A Delsarte–Yudin test of an eigenspace embedding of the block graph of a Steiner system S(2, 4, 49) as a ground state of 1/(r² + 1) on S⁴⁷

N = 196 classical particles lie on the unit sphere in ℝ⁴⁸, and r is the chord between two. The energy E sums 1/(r² + 1) over all 19110 pairs, and E₀ is its minimum. The candidate is the vertices of the block graph of a Steiner system S(2, 4, 49), which is distance-regular with intersection array {60, 36; 1, 16}, projected on the eigenspace 11 of its adjacency matrix and normalized.

Bounds are rounded outwards (lower ones down, upper ones up). Unlike other decimals, differences from a bound (also as percentages) use its printed value.

A vertex has 60, 135 others at graph distances 1, 2. The eigenvalue equation for the inner products t_i at distance i reads 60t₁ = 11, 1 + 23t₁ + 36t₂ = 11t₁, so they are 11/60, −4/45. Their squares sum to 49/12 over all vertices, which confirms the dimension 196/(49/12) = 48.

With t = x·y = 1 − r²/2, a pair has f(t) = 1/(3 − 2t). The zonal polynomials of S⁴⁷ are P₁ = t, P₂ = (48t² − 1)/47, P₃ = (50t³ − 3t)/47, P₄ = (2600t⁴ − 300t² + 3)/2303, … Decimals are calculated from unrounded values, and then rounded.
t | partners n | f | P₂ | P₃ | P₄
−4/45 | 135 | 45/143 | −419/31725 | 844/171315 | 2651/7709175
11/60 | 60 | 30/79 | 46/3525 | −209/40608 | −5483/3045600
So E/N = ½ Σ n f = 737325/22594. The candidate's structure factors S_k = 1 + Σ n P_k are S₁ = 0, S₂ = 0, S₃ = 13769/10152, S₄ = 428701/456840, so it's a 2-design. Any configuration's S_k are sums of squares, and for h = Σ c_k P_k,
2E/N = 196c₀ − h(1) + Σ n (f − h) + Σ_(k≥1) c_k S_k.
A bound needs h ≤ f and c₁, c₂, … ≥ 0.

Interpolating f at its own −4/45, −4/45, 11/60, 11/60 gives Newton coefficients 45/143, 4050/20449, 0.1504205, 0.1142434, and h = 0.3364336 + 0.2288289 P₁ + 0.1466653 P₂ + 0.1073888 P₃. It proves E₀/N ≥ 32.5608, and misses the candidate by (c₃S₃)/2 ≈ 0.073.

In an ideal 3-design, the 195 partners would have Σt = −1, Σt² = 37/12, Σt³ = −1. Gauss quadrature puts them at the roots of 1764t² + 564t − 25, that is at −0.3592, 0.0395, with weights 21.81, 173.19. Let h touch f nearby. The divided differences of f at −1/3, −1/3, 0, 0 are
order 0: 3/11, 3/11, 1/3, 1/3
order 1: 18/121, 2/11, 2/9
order 2: 12/121, 4/33
order 3: 8/121
Newton's products expand as
t + 1/3 = 1/3 + P₁
(t + 1/3)² = 19/144 + (2/3) P₁ + (47/48) P₂
(t + 1/3)²t = 1/72 + (77/450) P₁ + (47/72) P₂ + (47/50) P₃
So h = 1465/4356 + (6158/27225) P₁ + (611/4356) P₂ + (188/3025) P₃. The slack f − h = (8/121)(t + 1/3)²t²/(3/2 − t) is nonnegative on [−1, 1). Hence E₀/N ≥ (196c₀ − h(1))/2 = (196 × 1465/4356 − 833/1089)/2, and
32.5766 ≤ E₀/N ≤ 32.6337.

These bounds differ by 0.0571, which is 32% of the 0.176 saved over random positions. Of the slack, 2.3% comes from t = −4/45, 23.7% from t = 11/60 and 74.0% from S₃.

Lower degrees give 32.38 (degree 1, contacts at −0.005) and 32.52 (degree 2, contacts at −1, 0.011).